Order of two Bloch levels at Y in an orthorhombic lattice with space group Pmc2₁

A particle in the infinite continuum has H = −∇² + V, with

V = −0.3 C₁ − 0.3 C₂ − 0.3 C₃ + 0.2 C₄
C₁ = cos x
C₂ = cos x cos y
C₃ = sin y sin z
C₄ = cos x sin y cos z

The coordinates are the phases bᵢ·r of the cell's reciprocal basis, so ∇² = ∂x² + 1.5∂y² + 2∂z², with energies in units of ħ²b₁²/2m. Reciprocal vectors G = (h, j, l) have integer entries, and |G|² = h² + 1.5j² + 2l².

At Bloch vector k = (0, 1/2, 0), sector A is even under (x, y, z) → (−x, y, z) and (x, −y, z + π). Sector B is even under (−x, y, z), and odd under (−x, −y, z + π). Bound their lowest levels, E_A and E_B, and Δ = E_B − E_A.

Bounds are rounded outwards (lower ones down, upper ones up). Percentages and bounds on Δ come from the printed numbers.

Term by term V ≥ −(0.3×1 + 0.3×1 + 0.3×1 + 0.2×1) = −1.1, and subdividing the cell proves V ≥ v = −0.77.

Sector A has symmetrized waves of kinetic energy 0.375, 1.375, 2.375, …, of which 16 are needed.

function | kinetic energy t | mean square
f₁ = cos(y/2) | 0.375 | 1/2
f₂ = cos x cos(y/2) | 1.375 | 1/4
f₃ = sin(y/2) sin z | 2.375 | 1/4
f₄ = sin(y/2) cos z | 2.375 | 1/4
f₅ = cos x sin(y/2) sin z | 3.375 | 1/8
f₆ = cos x sin(y/2) cos z | 3.375 | 1/8
f₇ = cos(3y/2) | 3.375 | 1/2
f₈ = cos 2x cos(y/2) | 4.375 | 1/4
f₉ = cos x cos(3y/2) | 4.375 | 1/4
f₁₀ = sin(3y/2) sin z | 5.375 | 1/4
f₁₁ = sin(3y/2) cos z | 5.375 | 1/4
f₁₂ = cos 2x sin(y/2) cos z | 6.375 | 1/8
f₁₃ = cos x sin(3y/2) sin z | 6.375 | 1/8
f₁₄ = cos x sin(3y/2) cos z | 6.375 | 1/8
f₁₅ = cos 2x cos(3y/2) | 7.375 | 1/4
f₁₆ = cos 2x sin(3y/2) cos z | 9.375 | 1/8

C₁f₁ = f₂
C₂f₁ = (1/2) f₂ + (1/2) f₉
C₃f₁ = (1/2) f₃ + (1/2) f₁₀
C₄f₁ = (1/2) f₆ + (1/2) f₁₄
Vf₁ = −0.45 f₂ − 0.15 f₃ + 0.1 f₆ − 0.15 f₉ − 0.15 f₁₀ + 0.1 f₁₄
C₁f₂ = (1/2) f₁ + (1/2) f₈
C₂f₂ = (1/4) f₁ + (1/4) f₇ + (1/4) f₈ + (1/4) f₁₅
C₃f₂ = (1/2) f₅ + (1/2) f₁₃
C₄f₂ = (1/4) f₄ + (1/4) f₁₁ + (1/4) f₁₂ + (1/4) f₁₆
Vf₂ = −0.225 f₁ + 0.05 f₄ − 0.15 f₅ − 0.075 f₇ − 0.225 f₈ + 0.05 f₁₁ + 0.05 f₁₂ − 0.15 f₁₃ − 0.075 f₁₅ + 0.05 f₁₆

So f₁ has energy θ = 0.375, and squared couplings (after normalization) w₂ = 0.45²/2 = 0.10125, w₃ = 0.15²/2 = 0.01125, w₆ = 0.1²/4 = 0.0025, w₉ = 0.15²/2 = 0.01125, w₁₀ = 0.15²/2 = 0.01125 and w₁₄ = 0.1²/4 = 0.0025. Orthogonal to f₁ and f₂, H ≥ t + v ≥ 2.375 − 0.77 = 1.605. So E = 0.265 is a lower bound if the Schur complement of H − E on f₁ and f₂ is nonnegative. Each other function lowers that by at most the product of its couplings over t + v − E, which leaves 1/2 × [[a, b], [b, c]], with
a = 0.11 − 0.01125/1.34 − 0.0025/2.34 − 0.01125/3.34 − 0.01125/4.34 − 0.0025/5.34 ≥ 0.0941
c = 0.555 − 0.00125/1.34 − 0.01125/2.34 − 0.0253125/3.34 − 0.00125/4.34 − 0.00625/5.34 − 0.0028125/6.34 − 0.000625/8.34 ≥ 0.5397
b = −0.225
As a > 0 and ac ≥ b², E_A ≥ 0.265. From above, f₁ + u f₂ has energy (0.375 − 0.45 u + 0.6875 u²)/(1 + 0.5 u²), and u = 0.41 gives E_A ≤ 0.283.

Sector B starts at t = 0.375, 1.375, 2.375, …, of which 16 are needed.

function | t | mean square
g₁ = sin(y/2) | 0.375 | 1/2
g₂ = cos x sin(y/2) | 1.375 | 1/4
g₃ = cos(y/2) cos z | 2.375 | 1/4
g₄ = cos(y/2) sin z | 2.375 | 1/4
g₅ = cos x cos(y/2) cos z | 3.375 | 1/8
g₆ = cos x cos(y/2) sin z | 3.375 | 1/8
g₇ = sin(3y/2) | 3.375 | 1/2
g₈ = cos 2x sin(y/2) | 4.375 | 1/4
g₉ = cos x sin(3y/2) | 4.375 | 1/4
g₁₀ = cos(3y/2) cos z | 5.375 | 1/4
g₁₁ = cos(3y/2) sin z | 5.375 | 1/4
g₁₂ = cos 2x cos(y/2) cos z | 6.375 | 1/8
g₁₃ = cos x cos(3y/2) cos z | 6.375 | 1/8
g₁₄ = cos x cos(3y/2) sin z | 6.375 | 1/8
g₁₅ = cos 2x sin(3y/2) | 7.375 | 1/4
g₁₆ = cos 2x cos(3y/2) cos z | 9.375 | 1/8

C₁g₁ = g₂
C₂g₁ = −(1/2) g₂ + (1/2) g₉
C₃g₁ = (1/2) g₄ − (1/2) g₁₁
C₄g₁ = (1/2) g₅ − (1/2) g₁₃
Vg₁ = −0.15 g₂ − 0.15 g₄ + 0.1 g₅ − 0.15 g₉ + 0.15 g₁₁ − 0.1 g₁₃
C₁g₂ = (1/2) g₁ + (1/2) g₈
C₂g₂ = −(1/4) g₁ + (1/4) g₇ − (1/4) g₈ + (1/4) g₁₅
C₃g₂ = (1/2) g₆ − (1/2) g₁₄
C₄g₂ = (1/4) g₃ − (1/4) g₁₀ + (1/4) g₁₂ − (1/4) g₁₆
Vg₂ = −0.075 g₁ + 0.05 g₃ − 0.15 g₆ − 0.075 g₇ − 0.075 g₈ − 0.05 g₁₀ + 0.05 g₁₂ + 0.15 g₁₄ − 0.075 g₁₅ − 0.05 g₁₆

Here θ = 0.375, and w₂ = 0.15²/2 = 0.01125, w₄ = 0.15²/2 = 0.01125, w₅ = 0.1²/4 = 0.0025, w₉ = 0.15²/2 = 0.01125, w₁₁ = 0.15²/2 = 0.01125 and w₁₃ = 0.1²/4 = 0.0025. Keeping g₁ and g₂, with E = 0.3472 below 2.375 − 0.77:
a = 0.0278 − 0.01125/1.2578 − 0.0025/2.2578 − 0.01125/3.2578 − 0.01125/4.2578 − 0.0025/5.2578 ≥ 0.01117
c = 0.5139 − 0.00125/1.2578 − 0.01125/2.2578 − 0.0028125/3.2578 − 0.00125/4.2578 − 0.00625/5.2578 − 0.0028125/6.2578 − 0.000625/8.2578 ≥ 0.50505
b = −0.075
As a > 0 and ac ≥ b², E_B ≥ 0.3472. From above, g₁ + u g₂ has energy (0.375 − 0.15 u + 0.6875 u²)/(1 + 0.5 u²), and u = 0.15 gives E_B ≤ 0.3639.

So far 0.0642 ≤ Δ ≤ 0.0989, which already puts A lower. Now let P project on a sector's n functions of least kinetic energy, listed above or not. Ritz's upper bound ignores the rest. Schur's lower bound keeps the couplings to them, but lowers V to −0.77 among them. Aronszajn's lowers W = V + 0.77 ≥ 0 to WP(PWP)⁻¹PW, and also bounds the second level, which Temple's inequality needs.

sector | n | Ritz (upper) | Schur | Aronszajn | Temple | (upper − best lower)/splitting | time
A | 1 | 0.38 | 0.14 | 0.18 | 0.11 | 244% | 6 ms
A | 4 | 0.2773 | 0.2680 | 0.2682 | 0.2483 | 11% | 6 ms
A | 9 | 0.2724 | 0.2690 | 0.2691 | 0.2591 | 4.0% | 8 ms
A | 24 | 0.2694757 | 0.2694698 | 0.2694698 | 0.2694190 | 0.0072% | 11 ms
A | 58 | 0.26947019 | 0.26947017 | 0.26947017 | 0.26947000 | 2.4×10⁻⁵% | 18 ms
B | 1 | 0.375 | 0.319 | 0.322 | 0.196 | 65% | 6 ms
B | 4 | 0.3584 | 0.3501 | 0.3503 | 0.3298 | 9.9% | 8 ms
B | 9 | 0.3542 | 0.3511 | 0.3511 | 0.3407 | 3.8% | 7 ms
B | 24 | 0.3515657 | 0.3515598 | 0.3515598 | 0.3515004 | 0.0072% | 10 ms
B | 58 | 0.35156013 | 0.35156012 | 0.35156012 | 0.35156004 | 1.2×10⁻⁵% | 20 ms

Hence 0.08208993 ≤ Δ ≤ 0.08208996, and A is lower. Among all the levels at this k (uncertified), E_A is band 1 and E_B is band 2.

First-order perturbation theory gives Δ = 0, missing the splitting. Second order gives 0.375 − 0.10125/1 − 0.01125/2 − 0.0025/3 − 0.01125/4 − 0.01125/5 − 0.0025/6 ≈ 0.261813 for A, which is provably too low, by about 9.3% of |Δ|. For B it gives 0.375 − 0.01125/1 − 0.01125/2 − 0.0025/3 − 0.01125/4 − 0.01125/5 − 0.0025/6 ≈ 0.351813, which is provably too high, by about 0.31% of |Δ|.

Against E_A ≈ 0.269470, at n = 9 the Ritz value, 0.272381, is 0.002911 too high and the Schur bound, 0.269067, is 0.000403 too low. The omitted part of the state has mean kinetic energy 5.6 and mean potential −0.15 (uncertified), where the bound assumes −0.77. Giving every omitted function the least of their kinetic energies, 5.375, makes the Schur bound 0.268837, which multiplies its error by 1.6. Using the floor −1.1 instead makes the Schur bound 0.268809, which multiplies its error by 1.6.